Freezing one spin at a time: a lower bound for a 13-site piece of the square lattice in the Hubbard model

The sites, with one orbital each, lie on a square grid:

 1   2       3   4
 5   6   7   8   9
10  11  12
        13

The 16 nearest-neighbour bonds are 1–2, 3–4, 5–6–7–8–9, 10–11–12–13, 1–5, 2–6, 3–8, 4–9, 5–10, 6–11 and 7–12. The Hamiltonian is H = −Σ tᵢⱼhᵢⱼ + U Σ nᵢ↑nᵢ↓, where hᵢⱼ = Σσ (c†ᵢσ cⱼσ + h.c.) hops along a bond. The hopping tᵢⱼ is −0.2 on the diagonals 1–6, 2–5, 2–7, 3–7, 3–9, 4–8, 5–11, 6–10, 6–12, 7–11, 8–12 and 11–13, and 1 on the other bonds, with U = 2.

We bound E₀, the lowest energy of this finite lattice model with 12 electrons, from below using only 13×13 matrices.

Bounds are rounded outwards (lower ones down, upper ones up), unless marked “about”. Gaps and percentages come from the printed numbers.

The one-electron levels are −2.368, −1.897, −1.571, −1.055, −0.755, −0.609, −0.200, −0.031, 0.428, 0.936, 1.611, 2.334 and 3.176, so 12 free electrons close a shell below a gap of 0.409. Minimizing the one-body part and the interaction separately gives about −16.51. From above, the best determinant found, which breaks spin symmetry with |n↑ − n↓| up to 0.64, gives −11.000 and a matrix-product state of bond dimension 200 gives E₀ ≤ −11.749, a correlation energy of 0.749.

Every multiplet has a state with six electrons of each spin. Write H = H↑ + H↓, where H↑ has the up spins' one-body terms and half of the interaction. The down electrons don't move in H↑ (a Falicov–Kimball model), so its minimum is found by freezing them on six sites, raising those by 1, and filling the lowest six levels. H↓ has the same minimum. There are 1,716 patterns, and all were bounded in interval arithmetic in 0.08 s. These are the lowest eight and the highest two. A bond is cut if just one of its ends holds a frozen electron.

frozen on | equivalent patterns | nearest-neighbour bonds cut | moving electrons there | energy ≥
{2, 3, 5, 9, 11, 13} | 1 | 13 | 1.34 | −6.3955
{2, 3, 5, 7, 9, 13} | 1 | 13 | 1.36 | −6.3866
{3, 5, 7, 9, 11, 13} | 1 | 14 | 1.38 | −6.3655
{2, 3, 7, 9, 11, 13} | 1 | 13 | 1.37 | −6.3578
{3, 4, 8, 9, 10, 13} | 1 | 4 | 1.57 | −6.3536
{3, 7, 9, 10, 11, 13} | 1 | 11 | 1.35 | −6.3466
{1, 3, 8, 9, 10, 13} | 1 | 8 | 1.50 | −6.3328
{1, 2, 3, 7, 9, 13} | 1 | 10 | 1.39 | −6.3279
{5, 6, 7, 8, 10, 11} | 1 | 6 | 1.99 | −5.6671
{1, 2, 5, 10, 11, 12} | 1 | 5 | 1.84 | −5.6634

With {2, 3, 5, 9, 11, 13} frozen, the filled levels are −2.087, −1.505, −1.223, −0.800, −0.449 and −0.331, and the next is 0.512. Before rounding, the filled levels add up to the table's first energy, so E₀ ≥ 2×(−6.3955) = −12.7910. That closes 78% of the distance from −16.51 to the upper bound and leaves 139% of the correlation energy.

Nothing yet makes the frozen and the moving electrons share one density, as the two spins do at Sᶻ = 0 in any multiplet. Adding Σ wᵢ(nᵢ↑ − nᵢ↓) to H↑ and subtracting it from H↓ leaves H unchanged, and keeps the halves mirror images. A moving electron now pays wᵢ and a frozen one −wᵢ. The table gives densities per spin and site for the pattern above, each rounded on its own, and tuned values of w, with w₁ = 0.

site | frozen | moving | trial state | w
1 | 0 | 0.74 | 0.48 | 0
2 | 1 | 0.25 | 0.47 | 0.02
3 | 1 | 0.19 | 0.44 | −0.07
4 | 0 | 0.70 | 0.44 | −0.02
5 | 1 | 0.26 | 0.48 | 0.02
6 | 0 | 0.72 | 0.49 | 0.04
7 | 0 | 0.47 | 0.45 | 0.04
8 | 0 | 0.64 | 0.43 | 0.01
9 | 1 | 0.18 | 0.38 | −0.08
10 | 0 | 0.71 | 0.48 | 0.04
11 | 1 | 0.29 | 0.48 | 0.06
12 | 0 | 0.68 | 0.51 | 0.09
13 | 1 | 0.18 | 0.47 | −0.03

lowest patterns now | bonds cut | filled levels' sum ≥ | Σw over the pattern | energy ≥
{1, 3, 6, 9, 10, 12} | 15 | −6.1794 | 0.02 | −6.1994
{1, 4, 6, 9, 10, 12} | 13 | −6.1286 | 0.07 | −6.1986
{2, 4, 5, 7, 8, 11} | 14 | −6.0679 | 0.13 | −6.1979
{3, 7, 9, 10, 11, 13} | 11 | −6.2365 | −0.04 | −6.1965
{2, 3, 5, 7, 11, 13} | 14 | −6.1564 | 0.04 | −6.1964
{2, 4, 5, 8, 10, 13} | 11 | −6.1561 | 0.04 | −6.1961

So E₀ ≥ 2×(−6.1994) = −12.3988, and the gap shrinks by 38%, to 87% of the correlation energy. For other U and electron numbers N the same steps give:

U | N | a lowest pattern at w = 0 | bonds cut | E₀ ≥ | with tuned w | E₀ ≤ (determinant)
−4 | 12 | {1, 4, 6, 8, 10, 12} | 16 | −33.398 | −33.127 | −30.849
0.5 | 12 | {3, 4, 8, 9, 10, 13} | 4 | −15.404 | −15.184 | −15.069
4 | 12 | {3, 7, 9, 10, 11, 13} | 11 | −10.662 | −10.197 | −7.641
8 | 12 | {3, 7, 9, 10, 11, 13} | 11 | −8.518 | −7.917 | −5.007
16 | 12 | {1, 2, 3, 9, 10, 13} | 9 | −6.839 | −6.362 | −3.830
2 | 6 | {2, 10, 13} | 5 | −11.126 | −10.680 | −10.176
2 | 8 | {1, 2, 9, 13} | 5 | −12.623 | −12.131 | −11.212
2 | 10 | {1, 3, 9, 11, 13} | 10 | −13.052 | −12.581 | −11.466
2 | 14 | {1, 4, 6, 7, 8, 10, 13} | 13 | −11.179 | −10.915 | −9.620
2 | 16 | {1, 4, 7, 8, 10, 11, 12, 13} | 9 | −8.368 | −7.933 | −6.993
2 | 18 | {1, 2, 5, 7, 8, 9, 10, 11, 12} | 7 | −4.641 | −4.246 | −3.545